Five strictly correlated electrons in a row of three Gaussian dots

On a continuous line, the density ρ is a sum of normalized peaks, with weights 1 for exp(−2x²), 2.1 for exp(−2(x − 3)²) and 1.9 for exp(−0.5(x − 5)²). Pairs at distance d repel with w = 1/(d + 1). V is the least mean repulsion of any plan, a joint distribution of the five positions with density ρ.

Bounds on the repulsion are rounded outwards (lower ones down, upper ones up), but the terms of a sum to the nearest. Gaps come from the printed numbers.

Let N(x) be the mean number to the left of x. For falling, convex w, Seidl's plan is optimal (Colombo, De Pascale and Di Marino): draw t uniformly from (0, 1), and put the electrons where N(x) = t, t + 1, t + 2, t + 3 and t + 4. It keeps the count in every interval as steady as whole numbers allow. Here the electrons' territories meet at x = 1.43, 2.95, 3.59 and 4.93.

To bound its energy, cut t into K equal slices. Since w is convex, a pair's mean repulsion in a slice is at least w at its mean distance (Jensen), and at most the chord of w there, drawn across all distances that the positions' ranges allow (w at the least, if they are unbounded). For K = 5, with the chords from unrounded positions:
t | ranges of the positions | mean positions | repulsion ≥ | ≤
0 to 0.2 | −∞ to −0.42, 1.43 to 2.33, 2.95 to 3.06, 3.59 to 3.80, 4.93 to 5.20 | −0.6999, 2.1027, 3.0038, 3.6876, 5.0663 | 0.26298 + 0.21260 + 0.18561 + 0.14779 + 0.52601 + 0.38686 + 0.25230 + 0.59389 + 0.32653 + 0.42040 ≥ 3.314 | 3.497
0.2 to 0.4 | −0.42 to −0.13, 2.33 to 2.55, 3.06 to 3.17, 3.80 to 4.07, 5.20 to 5.48 | −0.266, 2.451, 3.117, 3.927, 5.337 | 0.2690 + 0.2282 + 0.1926 + 0.1514 + 0.6002 + 0.4039 + 0.2573 + 0.5525 + 0.3106 + 0.4149 ≥ 3.380 | 3.408
0.4 to 0.6 | −0.13 to 0.13, 2.55 to 2.70, 3.17 to 3.29, 4.07 to 4.38, 5.48 to 5.80 | 0.00, 2.63, 3.23, 4.22, 5.64 | 0.2755 + 0.2364 + 0.1916 + 0.1506 + 0.6250 + 0.3861 + 0.2494 + 0.5025 + 0.2933 + 0.4132 ≥ 3.323 | 3.349
0.6 to 0.8 | 0.13 to 0.42, 2.70 to 2.83, 3.29 to 3.43, 4.38 to 4.67, 5.80 to 6.25 | 0.266, 2.768, 3.360, 4.523, 6.011 | 0.2856 + 0.2443 + 0.1902 + 0.1483 + 0.6281 + 0.3630 + 0.2357 + 0.4623 + 0.2739 + 0.4019 ≥ 3.233 | 3.259
0.8 to 1 | 0.42 to 1.43, 2.83 to 2.95, 3.43 to 3.59, 4.67 to 4.93, 6.25 to ∞ | 0.70, 2.89, 3.51, 4.80, 6.73 | 0.3135 + 0.2625 + 0.1961 + 0.1422 + 0.6173 + 0.3436 + 0.2066 + 0.4367 + 0.2370 + 0.3413 ≥ 3.096 | 3.307

Averaging over the slices, with the last upper bound standing for V in gap/V:
K | V ≥ | V ≤ | gap/V | time
1 | 3.24 | 5.63 | 73% | 0.01 s
2 | 3.26 | 3.72 | 14% | 0.02 s
5 | 3.2692 | 3.3640 | 2.9% | 0.04 s
20 | 3.2725 | 3.2834 | 0.33% | 0.1 s
100 | 3.27305 | 3.27412 | 0.033% | 0.7 s
500 | 3.273096 | 3.273224 | 0.0039% | 4 s

The dual certificate is the Kantorovich potential u, whose slope at x is the leftward force from the other electrons when one is at x. With u(−∞) = 0, uncertified and from unrounded positions:
x | ρ | N(x) | the others | u′ | u
−1 | 0.11 | 0.023 | 1.8, 3.0, 3.6, 5.0 | 0.16 | 0.81
−0.5 | 0.48 | 0.159 | 2.3, 3.0, 3.7, 5.1 | 0.18 | 0.90
0 | 0.80 | 0.500 | 2.6, 3.2, 4.2, 5.6 | 0.19 | 0.99
0.5 | 0.48 | 0.841 | 2.9, 3.5, 4.7, 6.4 | 0.21 | 1.09
1 | 0.11 | 0.977 | 2.9, 3.6, 4.9, 7.3 | 0.26 | 1.20
1.5 | 0.029 | 1.002 | −1.4, 2.9, 3.6, 4.9 | 0.26 | 1.35
2 | 0.24 | 1.050 | −0.8, 3.0, 3.6, 5.0 | 0.39 | 1.51
2.5 | 1.0 | 1.345 | −0.2, 3.1, 4.0, 5.4 | 0.53 | 1.74
3 | 1.8 | 2.093 | −0.7, 2.1, 3.7, 5.1 | 0.13 | 1.97
3.5 | 1.3 | 2.894 | 0.6, 2.9, 4.8, 6.6 | −0.20 | 1.93
4 | 0.69 | 3.354 | −0.2, 2.5, 3.1, 5.4 | −0.32 | 1.76
4.5 | 0.69 | 3.683 | 0.2, 2.8, 3.3, 6.0 | −0.22 | 1.63
5 | 0.76 | 4.050 | −0.8, 2.0, 3.0, 3.6 | −0.37 | 1.51
5.5 | 0.67 | 4.414 | −0.1, 2.6, 3.2, 4.1 | −0.35 | 1.33
6 | 0.46 | 4.699 | 0.3, 2.8, 3.4, 4.5 | −0.32 | 1.16
6.5 | 0.25 | 4.873 | 0.6, 2.9, 3.5, 4.8 | −0.26 | 1.02
7 | 0.10 | 4.957 | 0.9, 2.9, 3.6, 4.9 | −0.21 | 0.90
7.5 | 0.033 | 4.988 | 1.1, 2.9, 3.6, 4.9 | −0.17 | 0.80

Moving the peaks, with their shapes fixed (K = 200):
centres | V ≥ | V ≤
0, 1.5, 2.5 | 4.36110 | 4.36165
0, 2.25, 3.75 | 3.73950 | 3.73995
0, 4.5, 7.5 | 2.65295 | 2.65350
0, 6, 10 | 2.28986 | 2.29046